Whole electrons as constraints: BeCl as its bond stretches, (7e, 7o)

The bond length is set to r = 1.84, 3.7, 4.6 and 5.9 Å. At each point H is the Coulomb Hamiltonian of 7 electrons in the 7 active orbitals of a ²A₁ CASSCF/def2-SVP solution, with 7 inner orbitals (5 a₁, 1 b₁, 1 b₂) kept full. This finite model is defined by its integrals in double precision, and its lower bounds say nothing about the continuum.

The active orbitals are rotated to diagonalize their Löwdin population on one side of the bond, A (Be), assigned to A if that exceeds ½, and made natural within each side. At 5.9 Å, A has orbitals 1 and 2 of these (C2v labels), where outer means beyond the valence shells:
1 (a₁): Be 2sσ
2 (a₁): Be 2pσ
3 (b₁): Cl 3pπ
4 (b₂): Cl 3pπ
5 (a₁): Cl 3pσ
6 (b₁): outer Cl pπ
7 (b₂): outer Cl pπ

E(r) is H's lowest doublet eigenvalue, in millihartree (mEh) from −474.049 hartree, and the stretching energy is E(5.9 Å) − E(1.84 Å). Do the density-matrix lower bounds share out fractions of an electron, and what does it buy to forbid that?

Energy bounds are rounded outwards (lower ones down, upper ones up). The gaps and percentages that follow come from the printed numbers.

⟨H⟩ is linear in the one- and two-electron density matrices (the moments), so its minimum under conditions that every state obeys is a lower bound, here certified in interval arithmetic. The minimizing moments are called the optimum. With annihilators a, occupations n = a†a and their total N, ⟨B†B⟩ ≥ 0 for any linear combination B of monomials aa (D), a†a† (Q) or a†a (G). For aaa (T1) or a†aa (T2), the three-electron terms cancel in ⟨B†B + BB†⟩ ≥ 0. With S_z = S = 1/2, the sum rules are ⟨X(N↑ − 4)⟩ = ⟨X(N↓ − 3)⟩ = ⟨XS₊⟩ = 0 for X = 1 or a†a.

A count K, meaning a sum of occupations with integer coefficients, has integer eigenvalues, so ⟨(K − j)(K − j − 1)⟩ ≥ 0 for every whole j. This cut is linear in the moments. It says that if ⟨K⟩ has the fractional part f, then K's variance is at least f(1 − f), where G only asks for 0.

Full CI gives a numerically exact trial state Ψ, and a stretching energy of 149.72 mEh. Each lower bound below is followed by its gap to the trial energy, as a share of that. N_A counts the active electrons on A, and is listed by its mean and variance (rounded and uncertified).
r | E ≤ | N_A in Ψ | E ≥ by DQG | its N_A | E ≥ by DQG+T1+T2 | its N_A
1.84 Å | −0.249 | 1.009, 0.011 | −4.48 (2.8%) | 1.009, 0.011 | −0.305 (0.037%) | 1.009, 0.011
3.7 Å | 148.238 | 1.981, 0.032 | 147.630 (0.41%) | 1.979, 0.033 | 148.226 (0.0080%) | 1.981, 0.032
4.6 Å | 149.227 | 2.000, 0.002 | 148.855 (0.25%) | 1.999, 0.002 | 149.220 (0.0047%) | 2.000, 0.002
5.9 Å | 149.471 | 2.000, 0.000 | 149.127 (0.23%) | 1.999, 0.000 | 149.465 (0.0040%) | 2.000, 0.000
At 5.9 Å neither optimum clearly breaks the cut for N_A, but other counts can still be too sharp. (A's number of orbitals is 2 at 5.9 Å but 1 at 1.84 Å, which shifts N_A between rows by itself.)

At 5.9 Å, Ψ has the leading weights |2022100⟩ 0.943, |0222100⟩ 0.052, |2011111⟩ 0.0021, |2002120⟩ 0.0012 (digits are occupations), and the mean occupations 1.90, 0.10, 2.00, 2.00, 1.00, 0.00, 0.00. The DQG optimum has 1.89, 0.11, 1.99, 1.99, 1.00, 0.01, 0.01. A search over coefficients 0 and ±1 now adds, at first one at a time, cuts that are violated by over 0.001 (n with no arrow counts both spins). Each line describes the optimum under the cuts above it, only the first few are shown, and a sum marked ≈ was taken before rounding. From DQG, each line's cut is the best of up to six tried.

From DQG, where E ≥ 149.127:
K = n₁↑ + n₂↑ + n₅↑ − n₅↓ has the mean 1.9981 and the variance 0.0008, below 0.9981×0.0019 = 0.0019 (in Ψ, 1.9998 and 0.0003). Imposing ⟨(K − 1)(K − 2)⟩ ≥ 0 gives E ≥ 149.158, with 9.0% of the gap closed.
K = n₁↓ + n₆↓ + n₇↓ − n₆↑ − n₇↑ has the mean 0.9465 and the variance 0.0488, below 0.9465×0.0535 = 0.0506 (in Ψ, 0.9477 and 0.0529). Imposing ⟨K(K − 1)⟩ ≥ 0 gains next to nothing.

At 3.7 Å, the orbitals are 1 [Be 2sσ, a₁], 2 [Be 2pσ, a₁], 3 [Cl 3pπ, b₁], 4 [Cl 3pπ, b₂], 5 [Cl 3pσ, a₁], 6 [outer Cl pπ, b₁] and 7 [outer Cl pπ, b₂], with the first 2 on A. Ψ has the leading weights |2022100⟩ 0.902, |0222100⟩ 0.051, |1022200⟩ 0.023, |1122100⟩ 0.010, and the mean occupations 1.86, 0.12, 1.99, 1.99, 1.02, 0.01, 0.01. The DQG optimum has 1.85, 0.12, 1.99, 1.99, 1.02, 0.01, 0.01.

From DQG, where E ≥ 147.630:
K = n₁↑ + n₂↑ + n₅↑ − n₅↓ has the mean 1.9626 and the variance 0.0347, below 0.9626×0.0374 = 0.0360 (in Ψ, 1.9674 and 0.0316). Imposing ⟨(K − 1)(K − 2)⟩ ≥ 0 gives E ≥ 147.659, with 4.8% of the gap closed.
K = n₁↑ + n₂↑ + n₆↓ + n₇↓ − n₆↑ − n₇↑ has the mean 1.0154 and the variance 0.0118, below 0.0154×0.9846 = 0.0152 (in Ψ, 1.0134 and 0.0170). Imposing ⟨(K − 1)(K − 2)⟩ ≥ 0 gives E ≥ 147.672, with 6.9% of the gap closed so far.

The lower bounds after up to 17 such cuts each (at most 12 a round), with the share of each gap that the cut for N_A alone closes, and that all of them close (– if the search found none violated by over 0.001 at the start, or there was no gap):
r | DQG and cuts | N_A alone | all cuts | DQG+T1+T2 and cuts | N_A alone | all cuts
1.84 Å | −4.26 (2.7%) | – | 5.2% | −0.305 (0.037%) | – | –
3.7 Å | 147.672 (0.38%) | – | 6.9% | 148.226 (0.0080%) | – | –
4.6 Å | 148.885 (0.23%) | – | 8.1% | 149.220 (0.0047%) | – | –
5.9 Å | 149.158 (0.21%) | – | 9.0% | 149.465 (0.0040%) | – | –

At 5.9 Å, DQG with cuts (5.1 s, the whole search included) is still looser than DQG+T1+T2 without (4.5 s). In this orbital space the stretching energy is at least 149.127 − (−0.249) = 149.376 mEh by DQG, and at least 149.465 − (−0.249) = 149.714 by DQG+T1+T2.